Raising a lower bound a few pairs of Majorana operators at a time: one N–O σ bond and one lone pair of formaldoxime with its N–O bond stretched to 2.45 Å

Formaldoxime (CH₃NO, SMILES C=NO), with its N–O bond stretched from 1.39 to 2.45 Å. We keep 4 electrons in 3 localized RHF/cc-pVDZ orbitals, and freeze the other 20. Filled in the mean field: 1 = σ(N–O), 2 = p(O). Empty: 3 = σ*(N–O).

Let a_p and b_p remove an up and a down electron from orbital p, and E_pq = a_p†a_q + b_p†b_q. Then H = Σ h_pq E_pq + ½ Σ (pq|rs) (E_pq E_rs − δ_qr E_ps) is defined by these rounded integrals, with h_pq = h_qp and (pq|rs) = (qp|rs) = (rs|pq). Any others are set to zero. That can drop small repulsion integrals, apart from their mean field, which we add to h. With that and the rounding, this H is only a model of the active space. Energies are in millihartree.
h11 = −1837, h22 = −2201, h33 = −1370, h13 = 493
(11|11) = 491, (11|22) = 511, (11|33) = 450, (22|22) = 770, (22|33) = 384, (33|33) = 541
(12|12) = 24, (13|13) = 199, (23|23) = 14
(11|13) = −85, (22|13) = −213, (33|13) = 62
(12|23) = −18

Number the spin orbitals so that c_p = a_p and c_(p+3) = b_p. Take the Majorana operators x_j = c_j† + c_j and w_j = c_j† − c_j, the second without its usual factor of i, to keep everything real. They all anticommute, and x_j† = x_j, w_j† = −w_j, x_j² = 1 and w_j² = −1. The occupation of spin orbital j is (1 − x_j w_j)/2. Then H is the average of this sum and its image under the exchange of up and down, j ↔ j + 3:
−3731 + 742 x1w1 − 277.5 x1w3 + 277.5 w1x3 + 940 x2w2 + 372 x3w3 + 243.5 x1w1x2w2 + 125.5 x1w1x3w3 + 122.75 x1w1x4w4 − 42.5 x1w3x4w4 + 42.5 w1x3x4w4 + 255.5 x1w1x5w5 + 225 x1w1x6w6 − 97.5 x1x2w2w3 + 6 x1w2x4w5 − 12 x1w2w4x5 − 9 x1w2x5w6 + 9 x1w2w5x6 + 49.75 x1w3x4w6 − 99.5 x1w3w4x6 − 106.5 x1w3x5w5 + 31 x1w3x6w6 + 97.5 w1x2w2x3 + 6 w1x2w4x5 + 9 w1x2x5w6 − 9 w1x2w5x6 + 49.75 w1x3w4x6 + 106.5 w1x3x5w5 − 31 w1x3x6w6 + 185 x2w2x3w3 + 192.5 x2w2x5w5 + 192 x2w2x6w6 + 3.5 x2w3x5w6 − 7 x2w3w5x6 + 3.5 w2x3w5x6 + 135.25 x3w3x6w6

E₀ is the lowest energy of this finite-basis H for N↑ = 2 up and N↓ = 2 down electrons. ⟨H⟩ is linear in the moments, the expectation values of products of Majorana operators. As H is real, we can take the state to be real. Then products that are minus their own adjoint have moment zero, and so do those that change N↑ by an odd number. We also average the state over the exchange, so that images have the same moment. Minimizing ⟨H⟩ over all values of the moments that meet a chosen set of necessary conditions is a semidefinite program, and gives a lower bound (the moment or sum-of-squares hierarchy, or bootstrap).

The conditions that we impose are:
- Box bounds: every moment is within ±1.
- The square O†O has ⟨O†O⟩ ≥ 0 for every real combination O of the operators in a chosen basis, so that their moment matrix ⟨A†B⟩ is positive semidefinite. The basis can hold 1 and any product of two Majorana operators. The matrix has two blocks: mixed, for those that change N↑ by one, and same-spin, for the others. A moment enters the program when it first appears in H or in a condition, so a larger basis can bring new unknowns. So we test a candidate on the known part of its matrix, leaving out the operators whose products with it are new moments.
- Sum rules: ⟨(2N↑ − 4)P⟩ = ⟨(2N↓ − 4)P⟩ = 0 for every operator P that the basis can hold, where 2N↑ = 3 − x1w1 − x2w2 − x3w3 and 2N↓ = 3 − x4w4 − x5w5 − x6w6.

This H is small enough to diagonalize, so we do that first. To make a trial state, we take the main kets of the exact lowest state, and optimize and round their amplitudes. This trial state, which we don't normalize, gives an upper bound. Its kets give the occupations of the spin orbitals, whose creators stand in that order.
ψ = 50|110110⟩ − 21|011011⟩ − 7|011110⟩ − 7|110011⟩
Its energy is U ≈ −4900.692, and its correlation energy, counted from its first ket, is 82. By the gap we mean U minus the lower bound, and by a gain or loss a rise or fall of the lower bound. We also use E₀ to judge our progress and decide when to stop.

We start with these operators in the basis:
Block same-spin: all but x4x5, x4w5, x4x6, x4w6, w4x5, w4w5, w4x6, w4w6, x5x6, x5w6, w5x6 and w5w6
The bound is then −5193.7.

At each step we look for single operators or small groups that would rule out the current minimizer, and shortlist them, mainly by cheap estimates that use ψ. We try each candidate by solving again, and keep the one that raises the bound most per operator. Those that we show or work through are picked afterwards: the winner, and a sample that favours large gains and violations. Choices are made before rounding, and ties or very near ties are broken arbitrarily. Gains, losses and computed bounds follow from the rounded gaps, so a very small gain or loss shows as zero. Moments, matrix entries, weights and other diagnostics are each rounded from unrounded values, so they can disagree in the last digits, or show as zero when small. Numbers are computed in floating point unless they are called proved. Proved bounds are rounded outwards, and the windows between them come from the printed numbers, as do percentages. By the minimizer we mean the optimal moments, taken near their analytic centre if they aren't unique.

The dual solution is a certificate: it writes ⟨H⟩ as the bound plus nonnegative terms, such as weighted squares. A term's slack is its value in ψ, so the slacks add up to the gap and show where the bound, or ψ, falls short. In a tight certificate, an operator's square can therefore have a large weight only if the operator nearly annihilates ψ. A certificate's split into squares isn't unique, so squares that we quote in different places can come from different splits.

Step 1. The gap is 293.0. We try 22 candidates, and show 10.
Terms with most slack, taking at most one from each block: the square of x6w6 + 0.72 x1w3 − 0.72 w1x3 − 0.74 + … with weight 89 has 128; 100(1 − ⟨x1w3w4x6⟩) has 34.
(a) The minimizer has ⟨x1w3⟩ = 0.58 (−0.13 in ψ; coefficient −277.5 in ⟨H⟩, counting every term with this moment), ⟨w1x3⟩ = −0.58 (0.13 in ψ; coefficient 277.5 in ⟨H⟩), ⟨x1w1x3w3⟩ = −0.51, ⟨x1w3x4w6⟩ = −1 and ⟨x1w3w4x6⟩ = 1. For O = x4w6 + 0.6 x1w3 − 0.6 w1x3 − 0.8,
⟨O†O⟩ = 2.36 + 1.2⟨x1w3x4w6⟩ − 1.2⟨x1w3w4x6⟩ − 2.56⟨x1w3⟩ − 0.72⟨x1w1x3w3⟩ + 0.96⟨w1x3⟩ = 2.36 − 1.20 − 1.20 − 1.48 + 0.37 − 0.56 = −1.71, against 2.0 in ψ.
Adding x4w6 would bring in 4 new moments, and constrain ⟨x1w3w4x6⟩ and ⟨x1w3x4w6⟩, whose box-bound terms have slack 34 + 17 = 51. It gains 170.7.
(b) For O = x1w3 − w4x6 − 0.8,
⟨O†O⟩ = 2.64 − 2⟨x1w3w4x6⟩ − 1.6⟨x1w3⟩ + 1.6⟨w1x3⟩ = 2.64 − 2.00 − 0.93 − 0.93 = −1.22, against 1.7 in ψ.
Adding w4x6 would bring in 4 new moments, and constrain ⟨x1w3w4x6⟩ and ⟨w1x3w4x6⟩, whose box-bound terms have slack 34 + 17 = 51. It gains 170.7.
Gains from other candidates: x4w5 → 26.2; x4w5, w4x5 and w5x6 → 63.0; x4w5 and x5w6 → 49.3; w4x5 → 26.2; x5w6 → 22.1; w5x6 → 22.1; x1x5, w2w4 and w2w6 → 6.0; w1x4, w1x6 and x2w5 → 6.0.
We keep x4w6. The new certificate has x4w6 in the square of x6w6 − 0.92 w1x3 + 0.86 x3w3 + 0.82 x4w6 + …, with weight 65, and its cross terms with x4w6 supply all of the coefficient −99.5 of ⟨x1w3w4x6⟩ in ⟨H⟩.

Step 2. The gap is 122.3. We try 22 candidates, and show 10.
Terms with most slack: the square of w1x3 − 0.96 x4w6 − 0.81 x6w6 + 1.23 + … with weight 31 has 27; 50(1 + ⟨w1x3w4x6⟩) has 17; 12(1 − ⟨x1w2w4x5⟩) has 12.
(a) The minimizer has ⟨w1x3w4x6⟩ = −1 (−0.66 in ψ; coefficient 49.75 in ⟨H⟩) and ⟨x1w1⟩ = −0.78. For O = w1x3 + 0.8 w4x6 + 0.6 x1x3,
⟨O†O⟩ = 2 + 1.6⟨w1x3w4x6⟩ + 1.2⟨x1w1⟩ = 2.00 − 1.60 − 0.94 = −0.54, against 0.13 in ψ.
Adding w4x6 would bring in 4 new moments, and constrain ⟨w1x3w4x6⟩, whose box-bound term has slack 17. It gains 27.2.
(b) The minimizer has ⟨x1w2w4x5⟩ = 1 (0.00 in ψ; coefficient −12 in ⟨H⟩) and ⟨w1x2w5x6⟩ = 1 (0.00 in ψ; coefficient −9 in ⟨H⟩). For O = w2w4 + 0.7 x1x5 − 0.7 x3x5,
⟨O†O⟩ = 1.98 − 1.4⟨x1w2w4x5⟩ − 1.4⟨w1x2w5x6⟩ = 1.98 − 1.40 − 1.40 = −0.82, against 2.0 in ψ.
Adding x1x5, w2w4 and x3x5 would constrain ⟨x1w2w4x5⟩ and ⟨w1x2w5x6⟩, whose box-bound terms have slack 12 + 9 = 21. They gain 6.0.
Gains from other candidates: x4w5 → 21.4; x4w5, w4x5 and w5x6 → 57.8; x4w5 and x5w6 → 42.7; w4x5 → 21.4; x1x4, x1w4 and w2x5 → 4.3; x1w4, w2x5 and x3w4 → 6.0; x1x5, w2w4 and w2w6 → 6.0; w1x4, w1x6 and x2w5 → 6.0.
We keep w4x6.

Step 3. The gap is 95.1. We try 22 candidates, and show 10.
(a) The minimizer has ⟨x1w2w4x5⟩ = 1 (0.00 in ψ; coefficient −12 in ⟨H⟩) and ⟨x2w2⟩ = −0.98. For O = x1x5 + 0.7 x1w5 + 0.7 w2w4,
⟨O†O⟩ = 1.98 + 1.4⟨x2w2⟩ − 1.4⟨x1w2w4x5⟩ = 1.98 − 1.37 − 1.40 = −0.79, against 0.58 in ψ.
Adding x1x5, x1w5 and w2w4 would constrain ⟨x1w2w4x5⟩, whose box-bound term has slack 12. They gain 7.1.
(b) The minimizer has ⟨x1w2x4w5⟩ = −1 (0.00 in ψ; coefficient 6 in ⟨H⟩), ⟨w1x2w4x5⟩ = −1 (0.00 in ψ; coefficient 6 in ⟨H⟩) and ⟨x1w1x2w2⟩ = 0.61. For O = x1w2 − w1x2 + x4w5 − w4x5,
⟨O†O⟩ = 4 − 4⟨x1w1x2w2⟩ + 2⟨x1w2x4w5⟩ − 4⟨x1w2w4x5⟩ + 2⟨w1x2w4x5⟩ = 4.00 − 2.44 − 2.00 − 4.00 − 2.00 = −6.44, against 1.3 in ψ.
Adding x4w5 and w4x5 would constrain ⟨x1w2w4x5⟩, ⟨x1w2x5w6⟩, ⟨x1w2w5x6⟩, ⟨w1x2x5w6⟩ and 3 more, whose box-bound terms have slack 12 + 9 + 9 + 9 + 21 = 60. They gain 50.6, and separately they gain 25.0 and 25.0.
Gains from other candidates: x4w5 → 25.0; x4w5, w4x5 and x5w6 → 61.4; x4w5 and x5w6 → 44.0; w4x5 → 25.0; w4x5, x5w6 and w5x6 → 53.9; w4x5 and w5x6 → 44.0; x1x5, x2w4 and w2w4 → 7.1; w1x4, x2x5 and x2w5 → 7.1.
We keep x4w5 and w4x5.

In tables, O combines the new operators, and perhaps some already in the basis, so that its square has a negative average at the minimizer.

Step 4. The gap is 44.5. We try 22 candidates, and show 9.
Terms with most slack: the square of x6w6 + 0.96 x3w3 + 0.86 x1w3 − 0.94 + … with weight 32 has 18; 7.0(1 − ⟨x2w3w5x6⟩) has 7.
add | O | ⟨O†O⟩ | in ψ | gain
x5w6 | w2x3 − 0.8 x5w6 + 0.6 x2x3 | −0.56 | 0.80 | 10.8
w5x6 | w2x3 + 0.8 w5x6 + 0.6 x2x3 | −0.56 | 0.80 | 10.8
x2x5, x2w5, w3x6 | x2w5 + 0.8 w3x6 + 0.6 x2x5 | −0.56 | 0.80 | 2.6
x2x5, w2x5, x3w6 | w2x5 + 0.8 x3w6 + 0.6 x2x5 | −0.56 | 0.80 | 2.6
x2x5, w2x5, w3w6 | x2x5 + 0.8 w3w6 + 0.6 w2x5 | −0.56 | 0.80 | 1.3
x2w5, w2w5, x3x6 | w2w5 + 0.8 x3x6 + 0.6 x2w5 | −0.56 | 0.80 | 1.3
x2w5, w2w5, w3x6 | x2w5 + 0.8 w3x6 + 0.6 w2w5 | −0.56 | 0.80 | 2.6
x2w5, x3x6, w3x6 | w3x6 + 0.9 x2w5 − 0.4 x3x6 | −0.21 | 1.4 | 0.8
w2x6, x3x5, x3w5 | x3w5 + 0.8 w2x6 + 0.6 x3x5 | −0.56 | 0.80 | 1.3
We keep x5w6. The new certificate has x5w6 in the square of w2x3 + 0.88 x4w5 − 0.83 w4x5 − 0.68 x5w6 + …, with weight 5.2, and its cross terms with x5w6 supply all of the coefficient −7 of ⟨x2w3w5x6⟩ in ⟨H⟩.

If a square averages to −v at the minimizer, forcing it up to zero should raise the bound by about kv²/2, where k is its stiffness. A new operator often gains more than that, since it allows other squares too. One extra solve gives the stiffness of every square: 1/k = gᵀ(∇²Φ)⁻¹g, where g is the gradient of that average with respect to the independent moments, and Φ = −μ Σ log det is the interior-point solver's barrier, summed over the blocks and scalar inequalities, at the central path's point with μ = gap/200. These estimates can be a poor guide, so we leave them out at steps where box bounds account for much of the gap.

Step 5. The gap is 33.7. We try 21 candidates, and show 9.
(a) The minimizer has ⟨w2x3w5x6⟩ = −1 (0.00 in ψ; coefficient 3.5 in ⟨H⟩) and ⟨x2w2⟩ = −0.83. For O = w2x3 + 0.8 w5x6 + 0.6 x2x3,
⟨O†O⟩ = 2 + 1.6⟨w2x3w5x6⟩ + 1.2⟨x2w2⟩ = 2.00 − 1.60 − 1.00 = −0.60, against 0.80 in ψ.
Adding w5x6 would give the enlarged matrix the lowest eigenvalue −0.42, whose eigenvector's square has stiffness 46, which suggests a gain of 4.1. It gains 2.7.
(b) The minimizer has ⟨x3w3⟩ = 0.50. For O = x3x6 + 0.9 w2w5 − 0.5 w3x6,
⟨O†O⟩ = 2.06 + 1.8⟨w2x3w5x6⟩ − ⟨x3w3⟩ = 2.06 − 1.80 − 0.50 = −0.24, against 1.4 in ψ.
Adding w2w5, x3x6 and w3x6 would give eigenvalue −0.12 and stiffness 90, so we expect 0.6. They gain 0.5.
Gains from other candidates: x4x5, x5x6 and w5w6 → 0.4; x4x5 and w5w6 → 0.3; x1x6, w2w5 and x3x6 → 0.1; x2w5, w2w5 and x3x6 → 1.6; w2x4, w2x6 and x3w5 → 0.1; w2x5, w2w5 and x3x6 → 1.6; w2w5, x3x6 and x3w6 → 0.5.
We keep w5x6.

Step 6. The gap is 31.0.
Terms with most slack: the square of x6w6 + 0.97 x3w3 + 0.84 x1w3 − 0.9 + … with weight 33 has 17.
We find no single operator or small group that rules out the minimizer.
A larger group can help where its members can't. So when progress is slow, we may also add many of a block's operators at once, and repeatedly drop those that the certificate needs least. Of the groups along the way that are small enough for one step (never over 14) and keep over 15% of the gain that the pruning starts with, we take the one that gains most per operator. Blocks that lack fewer than four operators are left out. A dash means that the operators added gain too little to be worth pruning, or that pruning left no such group.
block | missing operators | gain from all | group left by pruning | its gain | per operator
same-spin | 6 | 0.0 | – | – | –
mixed | 36 | 30.9 | x1x4, x1w4, x1w6, x3x4, w3x4, w3w4, w3w6 | 12.5 | 1.8
We keep x1x4, x1w4, x1w6, x3x4, w3x4, w3w4 and w3w6.

Step 7. The gap is 18.46. We try 14 candidates, and show 8.
The minimizer has ⟨x3w3x6w6⟩ = −0.18 (0.94 in ψ) and ⟨x3w3⟩ = 0.53. For O = x3x6 − x3w6 − w3x6 + w3w6,
⟨O†O⟩ = 4 − 8⟨x3w3⟩ + 4⟨x3w3x6w6⟩ = 4.00 − 4.24 − 0.72 = −0.96, against 2.3 in ψ.
Adding x3x6, x3w6 and w3x6 would bring in the new moments ⟨x1x3x4x6⟩ and ⟨w1w3x4x6⟩, and give eigenvalue −0.24 and stiffness 85, so we expect 2.4. They gain 8.80, and separately they gain 0.00, 0.00 and 0.07.
Gains from other candidates: x1x6, x3x6 and w3x6 → 2.05; x1x6, x3w6 and w3x6 → 2.59; w1x4 → 0.27; w1x4, x3x6 and x3w6 → 1.97; x2x5, x2w5 and w2x5 → 1.25; w2x5, x3x6 and x3w6 → 0.68; x3w6 and w3x6 → 2.36.
We keep x3x6, x3w6 and w3x6. The new certificate has x3x6 in the square of w3x6 + 0.74 x1w4 − 0.66 w3w6 − 0.62 x3x6 + …, with weight 13.

Step 8. The gap is 9.66. We try 19 candidates, and show 8.
Terms with most slack: the square of x2w3 − w2x3 − x1w2 + w1x2 + … with weight 3.1 has 6.9.
(a) The minimizer has ⟨x1x3x4x6⟩ = −0.200 (−0.72 in ψ; coefficient 0 in ⟨H⟩), ⟨x1w1⟩ = −0.695 and ⟨w1x3w4x6⟩ = −0.617. For O = w1x3 + w4x6 + 0.6 x1x3 + 0.6 x4x6,
⟨O†O⟩ = 2.72 + 2⟨w1x3w4x6⟩ + 2.4⟨x1w1⟩ − 0.72⟨x1x3x4x6⟩ = 2.720 − 1.234 − 1.668 + 0.144 = −0.038, against 0.30 in ψ.
Adding x4x6 would bring in 4 new moments, and give eigenvalue −0.083 and stiffness 690, so we expect 2.4. It gains 4.21.
(b) The minimizer has ⟨x1w1x4w4⟩ = 0.950. For O = w1w4 − 0.8 x1x4 + 0.4 x3x6,
⟨O†O⟩ = 1.8 − 1.6⟨x1w1x4w4⟩ + 0.8⟨w1x3w4x6⟩ − 0.64⟨x1x3x4x6⟩ = 1.800 − 1.520 − 0.494 + 0.128 = −0.086, against 0.24 in ψ.
Adding w1w4 would bring in the new moment ⟨w1w3w4w6⟩, and give eigenvalue −0.13 and stiffness 140, so we expect 1.2. It gains 1.53.
Gains from other candidates: w4w6 → 3.71; x1x6 → 2.17; x1x6 and w1x6 → 4.23; w1x4 → 1.11; w1x6 → 2.27; x2x5 and w2x5 → 0.80.
We keep x4x6. The new certificate has x4x6 in the square of x3w3 + 0.95 x6w6 − 0.94 w1x3 + 0.87 x4w4 − 0.55 x4x6 + …, with weight 47, and its cross terms with x4x6 supply 45 of the coefficient 277.5 of ⟨w1x3⟩ in ⟨H⟩.

With 17 operators added, the bound is −4906.14 and the gap is 5.45. We stop here to keep the program small.

Gains from completing one block: same-spin → 0.00; mixed → 5.31.
Putting every allowed operator into the basis would leave a gap of 0.137.

To see which of the first 7 choices still matter, we take each out of the final basis in turn:
operators | gain when added | loss if removed now
x4w6 | 170.7 | 1.06
w4x6 | 27.2 | 28.9
x4w5, w4x5 | 50.6 | 27.8
x5w6 | 10.8 | 2.61
w5x6 | 2.7 | 2.61
x1x4, x1w4, x1w6, x3x4, w3x4, w3w4, w3w6 | 12.5 | 25.5
x3x6, x3w6, w3x6 | 8.80 | 13.01

The sum-of-squares certificate for the conditions that we chose, rounded to rational numbers and verified in exact arithmetic, proves E₀ ≥ −4906.15. These are some of its main squares:
weight | operator | slack
71 | x1w3 + 0.87 x6w6 + 0.85 x3w3 + 0.73 x1w1 + … | 0.1
34 | x1x4 − 0.85 w3x4 + 0.68 w3w6 − 0.47 x1w6 + … | 0.1
17 | w2x3 + 0.96 x2x3 − 0.88 w1x2 − 0.7 w1w2 + … | 4.9
5.9 | x4w4 − 0.79 w4x6 − 0.78 x4x6 + 0.52 x3w3 + … | 0.02
1.9 | w1x2 + 0.78 w1w2 − 0.41 x4w5 + 0.41 w4x5 + … | 0.3
To see why x6w6 and x1w1 go together, note that x6w6|110110⟩ = −x1w1|110110⟩. So this ket of ψ is annihilated by x6w6 + x1w1. Its square averages to 0.13 in ψ, against 1.0 for x6w6 alone.
Note that w2x3|110110⟩ = −x2x3|110110⟩. So this ket of ψ is annihilated by w2x3 + x2x3. Its square averages to 0 in ψ, against 1.0 for w2x3 alone.
Note that x4w4|110110⟩ = −x3w3|110110⟩. So this ket of ψ is annihilated by x4w4 + x3w3. Its square averages to 0.13 in ψ, against 1.0 for x4w4 alone.

With the trial state, we have proved −4906.15 ≤ E₀ ≤ −4900.69, a window of 5.46, or 6.7% of ψ's correlation energy. Our earlier diagonalization gave E₀ ≈ −4900.83, so the lower bound is off by 5.32 and the upper by 0.14.